Grand potential of free fermions on the ruby lattice at T = 1

The infinite ruby lattice has sites A to F in each cell (r₁,r₂). The bonds are A–B, A–C, A–D(−1,0), A–E(0,−1), B–C, B–D, B–F(0,−1), C–E, C–F(−1,0), D–E, D–F, E–F and their translates, where a bare letter means cell 0. Spinless fermions hop with the one-particle matrix h, whose elements are −1 on every bond, with site energies 2 on A and 0 on B, C, D, E, F measured from the chemical potential. With Boltzmann's constant 1, bound W = 1/6 − T ln 2 − Ω, where Ω is the grand potential per site.

Bounds are rounded outwards (lower ones down, upper ones up), and the gaps between them come from the printed numbers.

Over h's eigenvalues ε, Ω = ⟨ε⟩/2 − T⟨ln 2cosh(ε/2T)⟩. So W is the mean of g(x) = ln cosh((1/2)√x) over the spectrum of x = h². As a sum of T ln(1 + x/ν²) over Matsubara frequencies ν, g has derivatives of alternating sign. The absolute entries of h map the site weights (2, 1, 1, 1, 1, 1) to (8, 5, 5, 5, 5, 4), at most 5 times as much, so x ≤ 25.

Summing the squares in a row of hᵏ gives the diagonal of h²ᵏ.
At A, h²: 2² + 4×1² = 8; h⁴: 8² + 4×2² + 8×1² = 88; h⁶: 22² + 2×12² + 2×10² + 10×2² + 6×1² = 1018.
At B and C, h²: 4×1² = 4; h⁴: 4² + 2×2² + 8×1² = 32; h⁶: 10² + 2×8² + 6² + 11×2² + 6×1² = 314.
At D and E, h²: 4×1² = 4; h⁴: 4² + 3×2² + 8×1² = 36; h⁶: 12² + 3×8² + 9×2² + 6×1² = 378.
At F, h²: 4×1² = 4; h⁴: 4² + 2×2² + 8×1² = 32; h⁶: 4×8² + 13×2² + 6×1² = 314; h⁸: 32² + 2×24² + 4×13² + 2×10² + 2×9² + 3×4² + 10×3² + 8×2² + 8×1² = 3392.

For k = 0, 1, …, the moments mₖ = ⟨xᵏ⟩ begin 1, 14/3, 128/3, 1358/3, 15376/3, 180304/3, 2160014/3, 26255236/3. The means of (25 − x)xᵏ begin 61/3, 74, 614, 18574/3, 68032, 2347586/3.

A Gauss, Radau or Lobatto rule replaces the spectrum by a few weighted nodes with the same moments up to order K, fixing none, one or both ends of x's range as nodes. The others are the roots of a polynomial that is orthogonal under the weight which vanishes at those ends. The rule integrates a Hermite interpolant of g, whose remainder has one sign, so rules with a node at 0 give lower bounds and the others upper bounds.
K = 1: Lobatto gives (61/75) g(0) + (14/75) g(25), so W ≥ 0.338.
   Gauss gives g(14/3), so W ≤ 0.497.
K = 2: Radau gives (47/96) g(0) + (49/96) g(64/7), so W ≥ 0.442.
   Radau gives 0.9519 g(222/61) + (188/3909) g(25) ≈ 0.3799 + 0.0872, so W ≤ 0.468.
K = 3: Lobatto gives 0.4566 g(0) + 0.5340 g(307/37) + (73/7725) g(25) ≈ 0 + 0.4281 + 0.0171, so W ≥ 0.4452.
   Gauss, from the roots of 94x² − 1141x + 1314, gives 0.6467 g(1.288) + 0.3533 g(10.85) ≈ 0.0990 + 0.3499, so W ≤ 0.4489.
K = 4: Radau, from the roots of 657x² − 10360x + 30991, gives 0.3445 g(0) + 0.392515 g(4.01236) + 0.2629875 g(11.75628) ≈ 0 + 0.170727 + 0.276962, so W ≥ 0.44768.
   Radau, from the roots of 31539x² − 362045x + 365232, gives 0.61913835 g(1.117613) + 0.37892507 g(10.36167) + 0.0019365773 g(25) ≈ 0.082744 + 0.362081 + 0.003512, so W ≤ 0.44834.
K = 5: Lobatto, from the roots of 182616x² − 2774001x + 7737839, gives 0.3318 g(0) + 0.3868245 g(3.681801) + 0.28105384 g(11.508550) + 0.0003174 g(25) ≈ 0 + 0.1559731 + 0.2912110 + 0.0005756, so W ≥ 0.447759.
   Gauss, from the roots of 32029x³ − 594486x² + 2596376x − 1250146, gives 0.483596 g(0.548298) + 0.297777 g(5.85571) + 0.218627 g(12.1569) ≈ 0.032414 + 0.179256 + 0.236190, so W ≤ 0.447860.

Gaps are relative to the last row's midpoint, W ≈ 0.448.
K | W ≥ | W ≤ | gap/W
6 | 0.447826 | 0.447846 | 0.0045%
7 | 0.4478293 | 0.4478333 | 0.00089%
8 | 0.44783207 | 0.44783278 | 0.00016%
9 | 0.44783216 | 0.44783231 | 3.3×10⁻⁵%
These rules and 20 exact moments took 0.2 s. The high-temperature series begins 7/12 − 2/9 + 679/4320 − 16337/120960 ≈ 0.3832. At K = 8, knowing only x ≤ 50 gives W ≤ 0.44783297, and having no ceiling W ≤ 0.44783325, which multiply the gap by 1.3 and 1.7.

Now reverse the hopping's sign on the B–C bonds.
At A, h²: 2² + 4×1² = 8; h⁴: 8² + 2×3² + 4×2² + 6×1² = 104; h⁶: 26² + 2×14² + 2×12² + 2×4² + 8×2² + 6×1² = 1426.
At B and C, h²: 4×1² = 4; h⁴: 4² + 3² + 2² + 7×1² = 36; h⁶: 14² + 2×8² + 6² + 2×4² + 9×2² + 6×1² = 434.
At D and E, h²: 4×1² = 4; h⁴: 4² + 2×2² + 8×1² = 32; h⁶: 12² + 8² + 2×6² + 4² + 9×2² + 6×1² = 338.
At F, h²: 4×1² = 4; h⁴: 4² + 2×2² + 8×1² = 32; h⁶: 4×8² + 2×4² + 7×2² + 6×1² = 322.
The moments become 1, 14/3, 136/3, 1646/3, 21680/3, 99368, …, first differing at m₂. With the same K for both models, it takes K = 4 to prove that this raises Ω, by W ≤ 0.44622 against the old bound, W ≥ 0.44768.